Casimir bounds for V₄ as an open chain of 4

All 4 sites are V⁴⁺ (s = 1/2). H = Σ J Sᵢ·Sⱼ over 3 bonds (model values, cm⁻¹):
J = 60 on 1–2, 2–3, 3–4
Bound E₀, the lowest of its 16 energies, by splitting H into solvable pieces.

Bounds are rounded outwards (lower ones down, upper ones up). Gaps, the slack and its shares come from the printed numbers.

If H is a sum of pieces, E₀ is at least the sum of their lowest eigenvalues. S(A) sums the spins on the sites A, so S(A)² = Σ s(s+1) + 2Σ Sᵢ·Sⱼ. Two such spins of sizes a and b, coupled to c (written a ⊗ b → c), have S(A)·S(B) = [c(c+1) − a(a+1) − b(b+1)]/2. Images are under (1 4)(2 3).

Minimizing each bond, E₀ ≥ −3×60×(1/2)×(1/2 + 1) = −135. That would need S₂·S(1,3) = −2×0.75 = −1.5, below its minimum −1.

A star is a site with some of its neighbours. A linear program shares the couplings among stars:
  30 S₂·S(1,3) ≥ −30×(1/2)×(1 + 1) = −30; likewise S₃·S(2,4)
  30 S₁·S₂ ≥ −30×(1/2)×(1/2 + 1) = −22.5; likewise S₃·S₄
Pairs in several pieces get their full J: 2×30 = 60 on 1–2, 2–3 (and pairs equivalent by symmetry). So E₀ ≥ −2×30 − 2×22.5 = −105.

Any state's mean energy bounds E₀ from above. A collinear state with 2, 4 down satisfies every bond and gives −3×15 = −45. In a coupled state Sᵢ acts as gᵢS(A) (projection theorem), with g = 1 at first. Joining A to B adds the energy K times the product S(A)·S(B), where K = Σ J gᵢgⱼ over the bonds between them:
  Align S(1,3) to 1: g = 1/2.
  Align S(2,4) to 1: g = 1/2.
  S(1,3) with S(2,4), 1 ⊗ 1 → 0: product (0 − 2 − 2)/2 = −2, K = 3×60×(1/2)×(1/2) = 45, energy −90.
So E₀ ≤ −90, with S = 0.

method | certified E₀ | relative gap to −96.9615
3 bonds | ≥ −135.000 | 39%
+ 2 stars | ≥ −105.000 | 8.3%
+ mixtures of S(A)², S(B)², S(A)·S(B) (<0.1 s) | ≥ −105.000 | 8.3%
SDP, ⟨O†O⟩ ≥ 0 for O linear in the spins (4 moments, <0.1 s) | ≥ −135.001 | 39%
SDP, O quadratic (7 moments, <0.1 s) | ≥ −96.9616 | <0.001%
collinear | ≤ −45.000 | 54%
coupled | ≤ −90.000 | 7.2%
diagonalization (blocks ≤ 3, <0.1 s) | −96.9616 to −96.9615 | 0

Uncertified ⟨Sᵢ·Sⱼ⟩, averaged over images, in the ground state (coupled state in brackets): −0.683 (−0.500) on 1–2, −0.250 (−0.500) on 2–3. The last split's slack, −96.9615 + 105 = 8.0385, divides among its pieces by how far their means in that state (from unrounded correlations) exceed their minima:
piece | mean | minimum | share with images
30 S₂·S(1,3) | −27.99 | −30 | 50%
30 S₁·S₂ | −20.49 | −22.5 | 50%

Diagonalization finds S = 0 for the ground state. It puts other total spins, led by 1, above −57.427, so at least 39.5345 cm⁻¹ higher.